Three electrons in a row of four wells, in one dimension

Three electrons (ħ = m = 1) move in the continuum on the whole line, in the potential v(x) = −6 exp(−(x + 3.5)²/0.5625) − 6 exp(−(x + 1)²/0.5625) − 6 exp(−(x − 1)²/0.5625) − 6 exp(−(x − 3.5)²/0.5625). They have the softened Coulomb repulsion w(r) = 1/√(r² + 0.25). E is the lowest doublet, and E′ the lowest quartet.

Bounds, including those on v and orbital energies, are rounded outwards (lower ones down, upper ones up). Gaps come from the printed numbers.

Cutting the line at ±7 with Neumann conditions can only lower E, and v ≥ −0.001 outside. With one, two or three electrons out there, their repulsion dropped and the rest bounded as below, the energy is at least −7.991 − 0.001 = −7.992, −4.224 − 2 × 0.001 = −4.226 or −3 × 0.001 = −0.003. So a lower bound for |x| < 7 holds on the whole line, up to −7.992.

Inside the cuts, orbitals 1 to 4 have energies of at least −4.224, −4.044, −4.027, −3.934. Dropping w gives E ≥ −2 × 4.224 − 4.044 = −12.492.

A preliminary trial state gives E ≤ −11.51. Bazley's inequality w ≥ P[P(w + c)⁻¹P]⁻¹P − c holds for any projection P and shift c > 0. If P keeps the orbital products with energy under the cutoff −11.51 + 3c, all others stay at or above −11.51, and a finite matrix gives the bound. Projected singly, the pairs in the orbitals (1,1,2), even or odd under exchange, would trade means for harmonic means:
pair | number | ⟨w⟩ | 1/⟨1/(w + 0.5)⟩ − 0.5
(1,1) even | 1 | 1.009 | 0.814
(1,2) odd | 1.5 | 0.405 − 0.077 ≈ 0.328 | 0.308
(1,2) even | 0.5 | 0.405 + 0.077 ≈ 0.482 | 0.379
First order is about −12.492 + 1.009 + 1.5 × 0.328 + 0.5 × 0.482 ≈ −10.750. The cutoff −10.01 keeps 20 doublets and gives −11.523. The best trial state's main configurations in the first eight orbitals have these uncertified weights.
orbitals | energy | in that matrix's lowest state | in the best trial state
(1,2,3) | −4.224 − 4.044 − 4.027 = −12.295 | 0.8300 | 0.8295
(1,3,4) | −4.224 − 4.027 − 3.934 = −12.185 | 0.0841 | 0.0840
(1,1,2) | −2 × 4.224 − 4.044 = −12.492 | 0.0579 | 0.0577
(2,3,3) | −4.044 − 2 × 4.027 = −12.098 | 0.0195 | 0.0193
(1,1,4) | −2 × 4.224 − 3.934 = −12.382 | 0.0055 | 0.0056
(3,3,4) | −2 × 4.027 − 3.934 = −11.988 | 0.0020 | 0.0021
(2,4,4) | −4.044 − 2 × 3.934 = −11.912 | 0.0008 | 0.0008
all others | – | 0.0002 | 0.0010

Rayleigh–Ritz with walls at ±7 gives upper bounds, and gaps are relative to w's effect, 0.976.
c | cutoff | Neumann states | lower | upper | gap
0.5 | −10.01 | 20 | −11.5223 | −11.5130 | 0.95%
1 | −8.51 | 69 | −11.5174 | −11.5160 | 0.14%
2 | −5.51 | 227 | −11.516323 | −11.516224 | 0.010%
3 | −2.51 | 558 | −11.516268 | −11.516252 | 0.0016%
So −11.516268 ≤ E ≤ −11.516252. Removing electrons in turn (the least spin is lowest, by Lieb–Mattis) leaves two electrons in [−7.99056, −7.99054], costing 3.525692 to 3.525728, then one electron in [−4.22381, −4.22380], costing 3.76673 to 3.76676.

The same method encloses the other state.
state | bound without w (inside the cuts) | main orbitals and weight | lower | upper | minus E
lowest quartet | −12.295 | (1,2,3), 93% | −11.513868 | −11.513851 | [0.002384, 0.002417]

Other repulsions give:
w | E | E′ − E
0.1/√(r² + 0.25) | [−12.32796, −12.32790] | [0.11422, 0.11429]
0.25/√(r² + 0.25) | [−12.12727, −12.12717] | [0.03211, 0.03223]
0.5/√(r² + 0.25) | [−11.90724, −11.90721] | [0.00714, 0.00718]
1.5/√(r² + 0.25) | [−11.13143, −11.13141] | [0.00129, 0.00133]